Magnetization steps of spins 1 on a ring of 13

All 13 sites have spin s = 1. H = Σ J Sᵢ·Sⱼ over 13 bonds:
J = 1 on 1–2, 1–13, 2–3, 3–4, 4–5, 5–6, 6–7, 7–8, 8–9, 9–10, 10–11, 11–12, 12–13
Bound the lowest energy E(S) of each total spin. With M the total Sᶻ, which M are provably the ground state's in H − hM?

Bounds on E(S) are rounded outwards (lower ones down, upper ones up), and the largest ε is rounded up. Gaps, steps and percentages come from the printed numbers.

The polarized state has E(13) = 13×1 = 13. A magnon Σ uᵢS⁻ᵢ lowers this by ε if εuᵢ = Σⱼ J sⱼ(uᵢ − uⱼ). Here Σⱼ J sⱼ is 2 on every site, which leads to ε(ε⁶ − 13ε⁵ + 65ε⁴ − 156ε³ + 182ε² − 91ε + 13)² = 0. The largest ε is just under 3.9419 (2-fold). With each spin split into 2s spins 1/2, magnons are bosons whose hard cores and SᶻSᶻ repulsion (J > 0) only raise the energy, so E(13 − k) ≥ 13 − 3.9419k, and ε is the saturation field.

For S = 4, split H − 2M into solvable pieces and their symmetry images, whose minima add up to a lower bound. S(A) sums the spins on the sites A, and a ⊗ b → c gives the sizes of two spins and of their sum. M′ is a piece's own M:
  S₁·S₂ − M′ is least at 1 ⊗ 1 → 0: −2 − 1×0 = −2 [13 images]
The pieces' fields total 2×1 = 2 on every site. The sum is −13×2 = −26, so at M = S, E(S) ≥ −26 + 2S.

A moment bound minimizes ⟨H⟩ requiring only ⟨O†O⟩ ≥ 0 for spin polynomials O of a given degree (at degree 3, scalars and vectors on connected sites), and that S² acts as S(S+1) in the moments used. From degree 2 it also uses two facts about a sector's lowest state: ⟨[H, Sᵢ·Sⱼ×Sₖ]⟩ = 0, and ⟨[O, [H, O]]⟩ ≥ 0 for O = Σ c Sᵢ·Sⱼ. At S = 4 the sizes are 6 (<0.1 s), 153 (0.1 s) and 249 (0.2 s) moments. Certified bounds on E(S), with the pieces retuned for each S:
S | multiplets | magnons ≥ | pieces ≥ | degree 1 ≥ | degree 2 ≥ | degree 3 ≥ | trial ≤
12 | 12 | 9.058 | 9.000 | −1.594 | 8.669 | 8.997 | 9.059
11 | 78 | 5.116 | 5.000 | −5.232 | 4.648 | 5.032 | 5.230
10 | 351 | 1.174 | 1.000 | −8.568 | 0.937 | 1.307 | 1.614
9 | 1209 | −2.768 | −3.000 | −11.600 | −2.462 | −2.103 | −1.718
8 | 3354 | −6.710 | −7.000 | −14.329 | −5.549 | −5.195 | −4.747
7 | 7722 | −10.652 | −11.000 | −16.755 | −8.322 | −7.980 | −7.481
6 | 15,015 | −14.594 | −14.000 | −18.877 | −10.778 | −10.461 | −9.926
5 | 24,882 | −18.536 | −16.000 | −20.697 | −12.911 | −12.629 | −12.078
4 | 35,178 | −22.478 | −18.000 | −22.213 | −14.718 | −14.477 | −13.923
3 | 42,042 | −26.419 | −19.500 | −23.426 | −16.184 | −15.989 | −15.447
2 | 41,262 | −30.361 | −19.500 | −24.335 | −17.286 | −17.138 | −16.640
1 | 30,537 | −34.303 | −19.500 | −24.942 | −17.995 | −17.889 | −17.515
0 | 11,298 | −38.245 | −19.500 | −25.245 | −18.323 | −18.233 | −18.169

Relative to the spectrum's width, about 13 + 18.169 = 31.169, the worst gaps to the trial energies are 64% for magnons (at S = 0), 13% for pieces (at S = 4), 34% for degree 1 (at S = 12), 2.7% for degree 2 (at S = 6) and 1.8% for degree 3 (at S = 4).

M = S is lowest wherever its trial energy − hS is below the lower bound − hS′ of every other spin S′. That proves these steps below saturation:
  M = 0 between h = 0 and −17.889 + 18.169 = 0.28
This, at M = 0, spans 7.1% of the saturation field. The table leaves M = 1, 2, 3, 4, 5, 6, 7, 8, 9, 10, 11 and 12 undecided.